Density-matrix bounds for HBP⁻ as the B–H bond stretches, (8e, 8o)

The model geometry is linear, with these bond lengths in Å: B–P 1.68; B–H 1.21. From there B–H is set to r = 1, 1.21, 1.5, 1.8, 2.1, 2.4 and 3 Å, the pieces moving rigidly. At each point H is the Coulomb Hamiltonian of 8 electrons in the 8 natural orbitals of a ¹A₁ CASSCF/cc-pVDZ solution, with 7 inner orbitals (5 a₁, 1 b₁, 1 b₂) kept full. This finite model is defined by its integrals in double precision, and its lower bounds say nothing about the continuum.

Orbitals at 1.21 Å (C2v labels; main atomic weights):
1 (a₁): σ(B–H); H 1s 51%, B 2p 32%
2 (a₁): σ(B–P); P 3p 61%, B 2s 25%
3 (b₁), 4 (b₂): π(B–P); P 3p 62%, B 2p 37%
5 (b₁), 6 (b₂): π*(B–P); B 2p 61%, P 3p 37%
7 (a₁): σ*(B–P, B–H); B 2s 51%, P 3p 23%
8 (a₁): σ*(B–P, B–H); B 2p 43%, H 1s 30%

E(r) is H's lowest singlet eigenvalue, in millihartree (mEh) from −365.970 hartree. The correlation energy will mean its depth below the restricted Hartree–Fock solution of H that is reached from Φ, the closed-shell determinant of these orbitals with most weight in that state. How do the lower bounds hold up along this path, and do MP2 or coupled cluster fall below them?

Energy bounds are rounded outwards (lower ones down, upper ones up), and MP2, CCSD and CCSD(T) energies towards E. The bounds' gaps, and the percentages that follow, come from the printed numbers.

⟨H⟩ is linear in the one- and two-electron density matrices (the moments), so its minimum under conditions that every state obeys is a lower bound, here certified in interval arithmetic. The minimizing moments are called the optimum. With annihilators a, occupations n = a†a and their total N, ⟨B†B⟩ ≥ 0 for any linear combination B of monomials aa (D), a†a† (Q) or a†a (G). For aaa (T1) or a†aa (T2), the three-electron terms cancel in ⟨B†B + BB†⟩ ≥ 0. The moments are spin-invariant, and obey the sum rules ⟨X(N − 8)⟩ = ⟨XS_z⟩ = 0 for X = 1 or a†a.

Full CI gives the trial state Ψ (¹A₁), which is numerically exact, so the gaps below are the lower bounds' own slack.
r | natural occupations | weight of Φ | correlation energy | E ≤
1 Å | 1.99 1.97 1.94 1.94 0.07 0.07 0.03 0.01 | 0.92 | 87.5 | −62.940
1.21 Å | 1.98 1.97 1.94 1.94 0.07 0.07 0.03 0.02 | 0.91 | 92.1 | −92.932
1.5 Å | 1.97 1.96 1.93 1.93 0.07 0.07 0.05 0.02 | 0.90 | 100 | −74.233
1.8 Å | 1.97 1.93 1.93 1.92 0.09 0.07 0.07 0.02 | 0.88 | 111 | −39.226
2.1 Å | 1.96 1.93 1.93 1.86 0.15 0.07 0.07 0.02 | 0.85 | 123 | −7.724
2.4 Å | 1.96 1.93 1.93 1.78 0.23 0.08 0.08 0.02 | 0.81 | 137 | 16.343
3 Å | 1.96 1.93 1.93 1.54 0.47 0.08 0.08 0.02 | 0.70 | 169 | 44.197

Lower bounds, with each gap as a share of the correlation energy:
r | DQ | DQG | DQG+T1 | DQG+T1+T2
1 Å | −480 (477%) | −75.03 (14%) | −67.12 (4.8%) | −63.558 (0.71%)
1.21 Å | −552 (498%) | −105.92 (14%) | −97.26 (4.7%) | −93.579 (0.70%)
1.5 Å | −603 (529%) | −87.83 (14%) | −79.03 (4.8%) | −74.973 (0.74%)
1.8 Å | −664 (563%) | −53.24 (13%) | −44.64 (4.9%) | −40.104 (0.79%)
2.1 Å | −693 (557%) | −22.60 (12%) | −13.77 (4.9%) | −8.734 (0.82%)
2.4 Å | −705 (527%) | 0.37 (12%) | 9.68 (4.9%) | 15.219 (0.82%)
3 Å | −746 (468%) | 26.26 (11%) | 36.58 (4.5%) | 42.885 (0.78%)
mean seconds | 0.05 | 0.09 | 0.2 | 1.3

Next is the DQG optimum, uncertified. An eigenvalue is the least value of a condition's mean square over B with coefficients of norm 1 (– if above −10⁻⁵).
r | DQG gap | largest difference from Ψ's occupations | T1 eigenvalue | T2 eigenvalue | gap closed by T1
1 Å | 12.09 | 0.0098 | −0.0090 | −0.012 | 65%
1.21 Å | 12.988 | 0.011 | −0.010 | −0.014 | 67%
1.5 Å | 13.597 | 0.013 | −0.013 | −0.018 | 65%
1.8 Å | 14.014 | 0.014 | −0.015 | −0.019 | 61%
2.1 Å | 14.876 | 0.020 | −0.017 | −0.020 | 59%
2.4 Å | 15.973 | 0.031 | −0.020 | −0.022 | 58%
3 Å | 17.937 | 0.038 | −0.024 | −0.027 | 58%

At 1.21 Å, Ψ has the leading weights |22220000⟩ 0.915, |22111100⟩ 0.018, |22022000⟩ 0.015 (digits are occupations of that point's natural orbitals, in order). The DQG optimum violates T1, for example on orbitals 1 [σ(B–H)], 2 [σ(B–P)] and 7, 8 [σ*(B–P, B–H)]. Take B₁ = a₈↑a₇↑a₂↑ and B₂ = a₈↑a₇↑a₁↑ (braces are anticommutators).
rounded mean of | Ψ | DQG
{B₁†, B₁} = n₂↑n₇↑n₈↑ + (1−n₂↑)(1−n₇↑)(1−n₈↑) = 1 − n₂↑ − n₇↑ − n₈↑ + n₂↑n₇↑ + n₂↑n₈↑ + n₇↑n₈↑ | 0.0033 | 0.0010
{B₂†, B₂} = n₁↑n₇↑n₈↑ + (1−n₁↑)(1−n₇↑)(1−n₈↑) | 0.0012 | 0.0002
{B₁†, B₂} = [n₇↑n₈↑ − (1−n₇↑)(1−n₈↑)]a†₂↑a₁↑ = −(1 − n₇↑ − n₈↑)a†₂↑a₁↑ | 0.0016 | 0.0043
In the last column the cross term's size exceeds the Cauchy–Schwarz limit √(0.0010×0.0002) = 0.0004. For B = B₁ − B₂, ⟨B†B + BB†⟩ = 0.0010 + 0.0002 − 2×0.0043 = −0.0074, against 0.0013 in Ψ. Alone, this 2×2 block gives E ≥ −105.27, closing 5.0% of the gap.

That optimum also violates T2, for example on orbitals 4 [π(B–P)] and 5, 6 [π*(B–P)]. Take B₁ = a†₅↓a₆↑a₄↓ and B₂ = a†₅↑a₆↑a₄↑.
rounded mean of | Ψ | DQG
{B₁†, B₁} = n₄↓(1−n₅↓)n₆↑ + (1−n₄↓)n₅↓(1−n₆↑) = n₅↓ − n₄↓n₅↓ + n₄↓n₆↑ − n₅↓n₆↑ | 0.0104 | 0.0036
{B₂†, B₂} = n₄↑(1−n₅↑)n₆↑ + (1−n₄↑)n₅↑(1−n₆↑) | 0.0046 | 0.0015
{B₁†, B₂} = −[n₆↑ + (1−n₆↑)]a†₄↓a†₅↑a₅↓a₄↑ = −a†₄↓a†₅↑a₅↓a₄↑ | −0.0029 | −0.0058
In the last column the cross term's size exceeds the Cauchy–Schwarz limit √(0.0036×0.0015) = 0.0023. For B = B₁ + B₂, ⟨B†B + BB†⟩ = 0.0036 + 0.0015 − 2×0.0058 = −0.0065, against 0.0092 in Ψ. Alone, this 2×2 block gives E ≥ −105.86, closing 0.5% of the gap.

At 3 Å, where the DQG gap is largest in mEh, Ψ has the leading weights |22220000⟩ 0.698, |22202000⟩ 0.203, |21120110⟩ 0.014. The DQG optimum violates T1, for example on orbitals 4 [σ(B–H)] and 5 [σ*(B–H)]. For B = a₅↓a₅↑a₄↑, {B†, B} = n₄↑n₅↑n₅↓ + (1−n₄↑)(1−n₅↑)(1−n₅↓) = 1 − n₄↑ − n₅↑ − n₅↓ + n₄↑n₅↑ + n₄↑n₅↓ + n₅↑n₅↓ has the mean 0.002 in Ψ, but −0.010 in that optimum. Alone, this inequality gives E ≥ 26.52, closing 1.4% of the gap.

That optimum also violates T2, for example on orbitals 3 [π(B–P)] and 6, 7 [π*(B–P)]. For B = a†₆↑a₇↑a₃↑, {B†, B} = n₃↑(1−n₆↑)n₇↑ + (1−n₃↑)n₆↑(1−n₇↑) = n₆↑ − n₃↑n₆↑ + n₃↑n₇↑ − n₆↑n₇↑ has the mean 0.008 in Ψ, but −0.005 in that optimum. Alone, this inequality gives E ≥ 26.34, closing 0.4% of the gap.

MP2, CCSD (iterated from the CISD amplitudes) and CCSD(T) are floating-point values for the same H, on the restricted Hartree–Fock solution that Φ relaxes to.
r | HOMO–LUMO gap (hartree) | MP2 | CCSD | CCSD(T)
1 Å | 0.49 | −51.5 | −61.16 | −62.07
1.21 Å | 0.49 | −80.2 | −91.09 | −92.03
1.5 Å | 0.49 | −58.5 | −72.2 | −73.27
1.8 Å | 0.48 | −19.2 | −36.9 | −38.16
2.1 Å | 0.41 | 17.7 | −5.0 | −6.57
2.4 Å | 0.36 | 48.1 | 19.7 | 17.49
3 Å | 0.29 | 91.2 | 49.0 | 44.313
All the values shown lie above the upper bounds, and so above E.

One point's lower bound and another's upper bound enclose E(3 Å) − E(1.21 Å), which the trial energies put at 137.129.
conditions | at least | at most | width over that
DQG | 26.26 − (−92.932) = 119.192 | 44.197 − (−105.92) = 150.117 | 23%
DQG+T1 | 36.58 − (−92.932) = 129.512 | 44.197 − (−97.26) = 141.457 | 8.7%
DQG+T1+T2 | 42.885 − (−92.932) = 135.817 | 44.197 − (−93.579) = 137.776 | 1.4%
DQG proves that 1.21 Å is the lowest of these points in this orbital space, whereas DQ cannot rule out 1 Å, 1.5 Å, 1.8 Å, 2.1 Å, 2.4 Å or 3 Å.